Zero-point isotope shift between ¹¹⁵In¹H⁻ and ¹¹⁵In²H⁻

The ²Π state of ¹¹⁵In¹H⁻, not rotating and with electron spin ignored, is modelled in cm⁻¹ on the whole line by

H = −33.072 d²/dx² + V, V = 12450y² − 100y³ + 1000y⁴ − 200y⁵, y = 1 − e⁻ˣ < 1.

Here x = 1.4(r − 1.881) for a bond length r in Å, and the reduced mass 0.99906 u gives the kinetic coefficient K = 33.072. V was fitted to CCSD(T)/def2-TZVPPD energies from 1.57 to 2.60 Å (rms error 7 cm⁻¹ about its unrounded minimum) and made to keep a single well outside that range; the rounded numbers define H.

For ¹¹⁵In²H⁻ (reduced mass 1.9794 u) V is the same and K = 16.692. With E(K) the lowest eigenvalue, bound Δ = E(33.072) − E(16.692), and the rms spread of r in ¹¹⁵In¹H⁻. All claims are about this model, not about experiment.

Bounds, including derived ones and any figure marked "at least", are rounded outwards (lower ones down, upper ones up). Percentages of Δ come from the printed bounds, and ⟨V⟩ is the printed upper bound less the kinetic energy.

Sturm's theorem gives V ≥ 12495(y − 0.0001)² − 0.59, a Morse curve, so at each K used below

E(K) ≥ 0.9999√(12495K) − K/4 − 0.59.

This is 633.91 for ¹¹⁵In¹H⁻ and 451.88 for ¹¹⁵In²H⁻. The state exp(−px − be⁻ˣ) has kinetic energy Kp/2. For ¹¹⁵In¹H⁻, p = 18.99 and b = 19.5 give 314.0186 and ⟨V⟩ ≈ 321.2816, so E ≤ 635.3002, with energy variance 29.22. For ¹¹⁵In²H⁻, p = 26.9 and b = 27.4 give 224.5074 and ⟨V⟩ ≈ 228.1493, so E ≤ 452.6567, with energy variance 8.659. From V ≥ 12600y² − 9, the next levels are at least 1853 and 1329.2. Temple's inequality subtracts 29.22/1217.7 and 8.659/876.54, leaving the lower bounds 635.2761 and 452.6467.

Subtracting gives 181.2 ≤ Δ ≤ 183.5 with the Morse bound. But H is linear in K, so E(K) is concave, and the slope Δ/16.38 lies between those of chords reaching a distance h further out on either side, to fictitious masses. Errors in E are then multiplied by 16.38/h, while curvature costs more as h grows. With h = 3, the Morse formula gives E(36.072) ≥ 661.68 and E(13.692) ≥ 409.56, so

(661.68 − 635.3002)/3 ≤ Δ/16.38 ≤ (452.6567 − 409.56)/3, or 144 ≤ Δ ≤ 236.

The table repeats this with three grades of bound on E, each also calculated at the fictitious masses. The last multiplies the trial state by a sextic in y (4 ms per mass), which gives [635.295324, 635.295336] and [452.653389, 452.653392] for the two real ones.

Δ from | Morse | Temple | Temple, 7 functions
subtraction | [181.2, 183.5] | [182.619, 182.654] | [182.641932, 182.641947]
h = 8 | [143, 258] | [147, 257] | [147, 257]
h = 3 | [144, 236] | [152, 232] | [152, 232]
h = 0.7 | [121, 241] | [154, 224] | [154, 223]
h = 0.2 | [40, 285] | [153, 222] | [155, 222]
h = 0.03 | [−607, 648] | [142, 226] | [155, 221]

With the Morse bound, subtraction (1.3% of Δ) beats the best chords (50%, at h = 3). With Temple's, subtraction (0.019% of Δ) beats the best chords (38%, at h = 0.2). With 7 functions, subtraction (8.2×10⁻⁶% of Δ) beats the best chords (36%, at h = 0.03). The table's best ends give 182.641932 ≤ Δ ≤ 182.641947 cm⁻¹. The harmonic rule √12450·(√33.072 − √16.692) = 185.807 is too high by at least 3.1; less the Morse term 16.38/4 it is 181.712, too low by at least 0.92.

The slope dE/dK is ⟨−d²/dx²⟩. Chords to K = 33.072 ± 0.03, with 11 functions, put it between 9.5055 and 9.51, so Heisenberg's inequality gives Var x ≥ 1/(4·9.51). In the other direction, the sum rule Σₙ(Eₙ − E₀)|x₀ₙ|² = 33.072 gives Var x ≤ 33.072/(E₁ − E₀). From V ≥ 12700y² − 24, E₂ ≥ 3009, and Lehmann's method with 10 functions proves E₁ − E₀ ≥ 1223.86. Dividing by the scale 1.4 Å⁻¹, the rms spread of r in ¹¹⁵In¹H⁻ lies in [11.58, 11.75] pm. A grid solution has 11.66 pm, with 2.7% of the sum rule beyond n = 1 (both uncertified). The harmonic value 11.466 pm is too low by at least 0.11 pm.

Gaps and ratios use the printed bounds unless stated. Intermediate decimals and uncertified values are each rounded from full precision.